Using the spin of an open shell in a 2-RDM bound: 6 electrons in 6 orbitals of CN⁺ at 1.75 Å

CN⁺, with its nuclei 1.75 Å apart along z. We keep 6 electrons in 6 localized ROHF/cc-pVTZ orbitals of the triplet, and freeze the other 6. Filled in the mean field: 1 = s(N), 2 = px(N). Half filled: 3 = σ(C–N), 4 = py(C). Empty: 5 = px(C), 6 = py(N).

H = Σ h_pq E_pq + ½ Σ (pq|rs)(E_pq E_rs − δ_qr E_ps), where E_pq = a_p†a_q + b_p†b_q, and a and b annihilate up and down electrons. Our bounds are for this finite model, defined by these rounded integrals, with h_pq = h_qp, (pq|rs) = (qp|rs) = (rs|pq) and all others zero. All energies are in millihartree.
h11 = −3979, h22 = −3447, h33 = −3102, h44 = −2480, h55 = −2405, h66 = −3416, h13 = 22, h25 = 227, h46 = −310
(11|11) = 693, (11|22) = 656, (11|33) = 503, (11|44) = 316, (11|55) = 313, (11|66) = 663, (22|22) = 667, (22|33) = 470, (22|44) = 314, (22|55) = 321, (22|66) = 611, (33|33) = 499, (33|44) = 424, (33|55) = 423, (33|66) = 478, (44|44) = 589, (44|55) = 529, (44|66) = 330, (55|55) = 585, (55|66) = 316, (66|66) = 686
(12|12) = 130, (13|13) = 96, (14|14) = 10, (15|15) = 10, (16|16) = 129, (23|23) = 21, (24|24) = 4, (25|25) = 42, (26|26) = 33, (34|34) = 24, (35|35) = 24, (36|36) = 23, (45|45) = 28, (46|46) = 50, (56|56) = 5
(11|13) = −44, (11|25) = −95, (11|46) = 92, (22|13) = −31, (22|25) = −96, (22|46) = 79, (33|13) = 7, (33|25) = −21, (33|46) = 8, (44|13) = 67, (44|25) = 50, (44|46) = −78, (55|13) = 61, (55|25) = 59, (55|46) = −66, (66|13) = −39, (66|25) = −84, (66|46) = 92
(12|15) = −33, (12|23) = −10, (12|35) = 7, (13|25) = 29, (13|46) = −23, (14|16) = 33, (14|34) = 6, (14|36) = −3, (15|23) = 6, (15|35) = 3, (16|36) = −16, (23|35) = −1, (24|26) = 8, (24|45) = 6, (24|56) = −4, (25|46) = −36, (26|45) = −2, (26|56) = −8, (34|36) = −2, (45|56) = −8

How cheaply can we narrow the window on the energy E of the lowest triplet, and how much comes from its spin alone? The variational 2-RDM (two-electron reduced density matrix) lower bound, or bootstrap, is a semidefinite program. Its unknowns are the one- and two-body moments (expectation values), and it minimizes ⟨H⟩ under conditions that the true state meets. The moments that it finds, the minimizer, need not be those of any state. They can be taken real, and averaged over spin rotations and the changes of orbitals' signs that leave H unchanged. For an open shell, averaging over rotations makes the program smaller but the bound weaker. We start with the sum rules ⟨N⟩ = 6, ⟨E_pq N⟩ = 6⟨E_pq⟩ and ⟨S²⟩ = 2, and with ⟨O†O⟩ ≥ 0 for every O that removes two electrons (the P condition), adds two (Q) or moves one (G). Our plan from the start is to take the state with Sz = S in place of the average over rotations. In the first step we compare that with some cheap conditions, and then we set a target for the gap. At each later step we try further conditions, going on to larger ones, up to a limit, if none gains much. We shortlist them by their results, and from that list keep the cheapest that meets the target, or else the cheapest that gains at least two thirds as much as the best.

For orbital 1, say, α1 = a1†a1, β1 = b1†b1, α1′ = 1 − α1, n1 = E11, q1 = n1 − 1, S1 is its spin, and z1, s1 and d1 project on zero, single and double occupation. A configuration lists the number of electrons in each orbital. The upper bound comes from a truncated configuration-interaction (CI) trial state, here CI in the configurations 211101, 211200, 201012, 201111, 112101, 211002, 021111, 102111, 112002, 221010, 011202 and 021012, at −13338.02. Its main configurations, with their weights rounded down, are 211101 72.6%, 211200 23.1%, 201012 2.6%, 201111 0.65%, 112101 0.39%, 211002 0.19%. We build several such states with the help of full CI, which is affordable here, and pick one with a small error. Full CI also guides the search, by showing how much is left to gain. Numbers are computed in floating point unless they are called proved. Proved bounds are rounded outwards. Unproved energies and gains can be off by 1 in their last digit, as we round them so that they add up. Working uses the printed numbers, an expectation value given without working uses the unrounded moments, and a 0 may be a small number rounded.

Step 1. P, Q and G give −13366.25, which leaves a gap of 28.23. We show a few of the moments, rounded, in units of 10⁻³. We mostly pick ones that differ a lot from the trial state's, or that a test below depends on.
moment | meaning | trial state | minimizer
q3 | excess electrons in σ(C–N) | 5 | 226
q4 | excess electrons in py(C) | 201 | −274
s3 | σ(C–N) singly occupied | 995 | 767
n5n6 | electrons in px(C) times electrons in py(N) | 62 | 332
S2·S5 | spin correlation of px(N) and px(C) | 0 | −185
S3·S4 | spin correlation of σ(C–N) and py(C) | −40 | 113
E52 | an electron from px(N) to px(C) | 40 | 256
Against the trial state, the minimizer changes the terms of H that move no electrons by +18.4. Among the others, it saves most on moving an electron from px(N) to px(C) (−68.8).

In this step we search separately for inequalities that involve the total spin, and reserve up to two numbered tests for them, even if other kinds of test promise more. To find the other numbered tests, we scan thousands of simple inequalities at the minimizer, and pick a few that it breaks, favouring short ones with a large estimated gain.

(1) While σ(C–N) holds one electron, the other orbitals have spin ½ or 3/2, to make 1 in all. Then S3·S = ½(S² + S3² − (S − S3)²) is 1 or −½. So S3·S ≤ s3.
⟨S3·S⟩ = ⟨¾ s3 + S1·S3 + S2·S3 + S3·S4 + S3·S5 + S3·S6⟩ = ¾(767) + 1 + 164 + 113 + 36 + 93 ≈ 982
⟨s3 − S3·S⟩ = 767 − 982 = −215, which is impossible. The trial state gives 0.4.

Erdahl's T2 condition is ⟨O†O + OO†⟩ ≥ 0 for any sum O of products of a creator followed by two annihilators. The three-body terms cancel.
(2) This tests the amplitude for moving an electron from px(N) to px(C) with the T2 operators u = E56a6, v = E26a6 and w = E24a6, writing (u,v) for ⟨u†v + vu†⟩.
(u,u) = ⟨½ n5 + d6 − ½ n5n6⟩ = ½(307) + 5 − ½(332) = −7.5, which is already impossible
(v,v) = ⟨½ + ½ q2 − ½ n6 + d6 − ½ q2n6⟩ = 500 + ½(72) − ½(690) + 5 − ½(36) = 178
(w,w) = ⟨½ + ½ q2 − ½ q4 − ½ q2q4 − ½ q2n6 + ½ q4n6 − 2 S2·S4⟩ = 500 + ½(72) − ½(−274) − ½(−111) − ½(36) + ½(−379) − 2(−164) = 849
(u,v) = ⟨½ E52 − ½ E52n6⟩ = ½(256) − ½(155) = 50.5
(u,w) = ⟨½ E24E65⟩ = ½(185) = 92.5
(v,w) = ⟨½ E64n6 + ½ E24E62⟩ = ½(−47) + ½(−337) = −192
For O = 5u − 2v − w, (O,O) = 25(−7.5) + 4(178) + 849 − 20(50.5) − 10(92.5) + 4(−192) = −1329.5, which is impossible. The trial state gives 833. Mixing in 1329.5/2162.5 ≈ 61% of the trial state would repair it, so alone it can close at most that much of the gap.

(3) X = q3 + n5, the electrons in σ(C–N) and px(C) less 1, takes integer values, so X² ≥ X.
⟨X⟩ = ⟨q3 + n5⟩ = 226 + 307 = 533
⟨X²⟩ = ⟨1 + n5 − s3 + 2 d5 + 2 q3n5⟩ = 1000 + 307 − 767 + 2(13) + 2(−49) = 468
⟨½X(X − 1)⟩ = ½(468) − ½(533) = −32.5, which is impossible. The trial state gives 0.6.

T1 is like T2, but for products of three annihilators. Braces limit O to some orbitals. Three sets in braces give the orbitals for each of O's three factors.
A condition's cost is its number of Lagrange multipliers: one for an equation or inequality, and r(r + 1)/2 for each spin block with r rows, which makes 2034 for P, Q and G. Its least eigenvalue is that of its matrix at the current minimizer, in the moments' units, with a row for each distinct product of operators. Its gain is the rise in the bound when we add it and solve again.
Instead of averaging over rotations, we can take the member |ψ⟩ of the multiplet with Sz = S. Its up and down moments are then separate unknowns, the sum rules say that N↑ − 4, N↓ − 2 and S₊ = Σ a_p†b_p annihilate it, and each block has one change in Sz instead of one spin.
To search for good orbitals for a type of condition, we estimate the gains of many choices, solve with up to three of the most promising, and list the best. Other candidates may just take the orbitals of a numbered test. In all we solve with 13 conditions, and list 8.
condition | cost | least eigenvalue | gain
(2) alone | 1 | – | 2.11
(1) for every choice of orbitals | 6 | – | 6.72
(2) with any coefficients | 6 | −44 | 2.28
(3) for every choice of orbitals | 15 | – | 0.39
T1 on {3,4,6} | 37 | −96 | 3.36
T2 on {2,4,5,6}†{4,6}{5,6} | 484 | −46 | 3.97
T1 on {2,3}{3,6}{1,2,4,5,6} | 490 | −84 | 6.95
P, Q and G for Sz = S | 5772 | – | 21.23
Taking Sz = S gains most in this table, but we put a low cap on the others' cost. Adding all of T1 instead would gain 9.26 at a cost of 2695. As planned, we take Sz = S from now on, and the gap falls to 7.00. We set a target of 1.5.

Step 2. The unit is now 10⁻⁴.
moment | meaning | trial state | minimizer
q2 | excess electrons in px(N) | −324 | 1125
n5n6 | electrons in px(C) times electrons in py(N) | 619 | 3128
α2 − β2 | spin density of px(N) | 8471 | 6010
α4 − β4 | spin density of py(C) | −1981 | 766
S2·S5 | spin correlation of px(N) and px(C) | 0 | −1839

(4) X = α2 + β2 + α5 − 1 takes integer values, so X(X − 1) ≥ 0.
⟨½X(X − 1)⟩ = ⟨1 − α2 − β2 − α5 + α2β2 + α2α5 + β2α5⟩ = 10000 − 8567 − 2557 − 1438 + 1479 + 123 + 792 = −168, which is impossible. The trial state gives 23.6.

(5) This tests the spins and occupations of px(N), px(C) and py(N) with the T2 operators u = a6†a2a5 and v = b6†b2a5.
(u,u) = ⟨α2α5α6′ + α2′α5′α6⟩ = ⟨α6 + α2α5 − α2α6 − α5α6⟩ = 5864 + 123 − 4741 − 1037 = 209
(v,v) = ⟨β2α5β6′ + β2′α5′β6⟩ = ⟨β6 + β2α5 − β2β6 − α5β6⟩ = 1381 + 792 − 26 − 494 = 1653
(u,v) = ⟨a2†b6†b2a6⟩ = −865
For O = 2u + v, (O,O) = 4(209) + 1653 + 4(−865) = −971, which is impossible. The trial state gives 121.

T2′ extends T2 by letting each of its two squares add its own single annihilators, on any of the same orbitals, to O. We can ask that a few orbitals have a positive reduced density matrix, with only the electron numbers and spins that the other orbitals can complete. Its higher moments are new unknowns, shared with any other condition on those orbitals. Spin-resolved P, Q and G count only the part of O|ψ⟩ whose spin equals its Sz = M ≥ 0. With O′ = [S₊, O] and O″ = [S₊, O′], its squared norm is ⟨O†O⟩ − ⟨O′†O′⟩/(2M + 2) + ⟨O″†O″⟩/(2(2M + 2)(2M + 3)).
We solve with 14 conditions, and list 10.
condition | cost | least eigenvalue | gain
density matrix of {2,5} | 26 | – | 0.47
T2 on {5,6} | 116 | −29 | 0.00
T1 on {6}{4,6}{2,4,5} | 116 | −181 | 1.21
T2 on {2,5}†{4,6}{4,6} | 116 | −283 | 1.11
density matrix of {2,5,6} | 205 | – | 1.16
T2′ on {2,5}†{4,6}{4,6} | 348 | −283 | 1.11
density matrices of {2,4,6}, {2,5,6} and {4,5,6} | 615 | – | 1.66
spin-resolved Q | 906 | −7.1 | 0.10
spin-resolved P | 906 | −6.3 | 0.00
spin-resolved G | 3960 | −154 | 1.16
We keep T1 on {6}{4,6}{2,4,5}, and the gap falls to 5.79.

Step 3.
moment | meaning | trial state | minimizer
q2 | excess electrons in px(N) | −324 | 1506
z1 | s(N) empty | 11 | 52
α2 − β2 | spin density of px(N) | 8471 | 5448
α4 − β4 | spin density of py(C) | −1981 | 1097
S2·S5 | spin correlation of px(N) and px(C) | 0 | −2125

(6) X = α2 + β2 + α5 − α1′ − 1 takes integer values, so X(X − 1) ≥ 0.
⟨½X(X − 1)⟩ = ⟨1 + 2 α1′ − α2 − β2 − α5 − α1′α2 − α1′β2 − α1′α5 + α2β2 + α2α5 + β2α5⟩ = 10000 + 2(53) − 8477 − 3029 − 1595 − 48 − 18 − 35 + 1853 + 255 + 954 = −34, which is impossible. The trial state gives 23.7. So alone it can close at most 34/57.7 ≈ 59% of the gap.

(7) This tests the amplitude for moving two electrons from s(N) and py(C) to σ(C–N) and py(N) with the T2 operators u = b1†a1b3, v = a6†a1a4, w = a2†a1a5 and x = a5†a1a2.
(u,u) = ⟨α1β1′β3 + α1′β1β3′⟩ = ⟨α1′ − α1′β1′ − α1′β3 + β1′β3⟩ = 46
(v,v) = ⟨α1α4α6′ + α1′α4′α6⟩ = ⟨α4 − α1′α4 + α1′α6 − α4α6⟩ = 3841
(w,w) = ⟨α1α2′α5 + α1′α2α5′⟩ = ⟨α5 + α1′α2 − α1′α5 − α2α5⟩ = 1353
(x,x) = ⟨α1α2α5′ + α1′α2′α5⟩ = ⟨α2 − α1′α2 + α1′α5 − α2α5⟩ = 8208
(u,v) = ⟨a6†b3†b1a4⟩ = 505
(u,w) = ⟨a5†b1†b3a2⟩ = 240
(u,x) = ⟨a5†b3†b1a2⟩ = −298
(v,w) = ⟨a5†a6†a4a2⟩ = 1527
(v,x) = ⟨−a2†a6†a5a4⟩ = −105
(w,x) = 0
For O = 19u − 2v − w + x, (O,O) = 361(46) + 4(3841) + 1353 + 8208 − 76(505) − 38(240) + 38(−298) + 4(1527) − 4(−105) − 2(0) = −10765, which is impossible. The trial state gives 8814. So alone it can close at most 10765/19579 ≈ 55% of the gap.

We solve with 26 conditions, and list 12. From a long list like this one we also drop some at random, but never the best of all.
condition | cost | least eigenvalue | gain
(7) alone | 1 | – | 0.11
(6) alone | 1 | – | 0.03
(6) for every choice of orbitals | 60 | – | 0.03
T1 on {2,4,5,6} | 620 | −158 | 0.92
spin-resolved Q | 906 | −6.5 | 0.09
spin-resolved P | 906 | −0.70 | 0.00
T2′ on {4,5,6}†{2}{2,5,6} | 912 | −170 | 0.54
T2 on {1,2,5} | 1422 | −8.1 | 0.02
T2 on {2,5}†{2,4,6}{2,4,5,6} | 1962 | −147 | 0.76
T1 on {1,2,4,5,6} | 2660 | −162 | 1.13
spin-resolved G | 3960 | −10 | 0.35
T2′ on {2,4,5,6}†{2,6}{2,4,5,6} | 6272 | −182 | 1.28
We keep T1 on {2,4,5,6}, and the gap falls to 4.87.

Step 4.
moment | meaning | trial state | minimizer
z1 | s(N) empty | 11 | 52
α2 − β2 | spin density of px(N) | 8471 | 5914
α4 − β4 | spin density of py(C) | −1981 | 350
S2·S5 | spin correlation of px(N) and px(C) | 0 | −1785
E52 | an electron from px(N) to px(C) | 399 | 2529
Against the trial state, the minimizer changes the terms of H that move no electrons by +22.4. Among the others, it saves most on moving an electron from px(N) to px(C) (−54.4).

(8) This tests the amplitude for moving two electrons from px(N) and σ(C–N) to s(N) and px(C) with the T2 operators u = a1†b1a5, v = a1†b1a2, w = a1†a2b3 and x = b3†b1b2.
(u,u) = ⟨α1′β1α5 + α1β1′α5′⟩ = ⟨β1′ − α1′β1′ + α1′α5 − β1′α5⟩ = 43
(v,v) = ⟨α1′β1α2 + α1β1′α2′⟩ = ⟨β1′ − α1′β1′ + α1′α2 − β1′α2⟩ = 19
(w,w) = ⟨α1′α2β3 + α1α2′β3′⟩ = ⟨1 − α1′ − α2 − β3 + α1′α2 + α1′β3 + α2β3⟩ = 1404
(x,x) = ⟨β1β2β3′ + β1′β2′β3⟩ = ⟨β2 − β1′β2 + β1′β3 − β2β3⟩ = 2709
(u,v) = ⟨a5†a2α1′ − a5†a2β1′⟩ = 25
(u,w) = ⟨−a5†b1†b3a2⟩ = −231
(u,x) = ⟨a5†b3†b2a1⟩ = −89
(v,w) = ⟨b3†b1 − b3†b1α1′ − b3†b1α2⟩ = −19
(v,x) = ⟨a2†b3†b2a1⟩ = 118
(w,x) = 0
For O = 12u − 10v + 2w + x, (O,O) = 144(43) + 100(19) + 4(1404) + 2709 − 240(25) + 48(−231) + 24(−89) − 40(−19) − 20(118) + 4(0) = −4407, which is impossible. The trial state gives 3139. So alone it can close at most 4407/7546 ≈ 58% of the gap.

We solve with 17 conditions, and list 12.
condition | cost | least eigenvalue | gain
(8) alone | 1 | – | 0.06
density matrix of {4,5,6} | 205 | – | 0.20
density matrices of {1,2,3}, {1,2,5}, {1,3,6} and {4,5,6} | 820 | – | 0.62
spin-resolved P | 906 | −0.01 | 0.00
spin-resolved Q | 906 | −6.9 | 0.12
spin-resolved G | 3960 | −15 | 0.19
T2 on {2,4,5,6}†{2,5}{2,4,5,6} | 5112 | −35 | 0.49
T2 on {2,4,5,6} | 8432 | −40 | 0.63
T2 on {1,2,3,4,5,6}†{1,2,6}{1,2,3,5,6} | 35550 | −31 | 0.80
T2′ on {1,2,4,5,6} | 36960 | −55 | 1.44
all of T2 | 102132 | −58 | 3.38
all of T2′ | 109632 | −75 | 3.38
We keep all of T2, and the gap falls to 1.49.

That meets the target. All three spin-resolved conditions, in place of our additions, would leave 5.78. Leaving out each addition in turn would lose 0.00, 0.00 and 3.38. So T1 on {2,4,5,6}, the costliest that the target can spare, could now be dropped, which would save 620 and leave a gap of 1.49. For comparison, P, Q and G for Sz = S would leave 4.16 with all of T1 at a cost of 8610, or 1.49 with all of T2′ at a cost of 109632.

For the conditions that we kept, the Lagrange multipliers write H as a constant plus terms with nonnegative expectation values (a sum-of-squares certificate, too long to print). Rounding them and the trial state, checking in exact arithmetic and rounding the result outwards proves −13339.51 ≤ E ≤ −13338.01.
Evaluating the certificate in the trial state shows where the remaining gap is, rounded so as to add up: 0.12 in P, 0.32 in Q, 0.08 in G and 0.97 in all of T2. The other conditions have under 0.01 each. Full CI gives −13338.92, so 0.90 of the gap is the trial state's own error.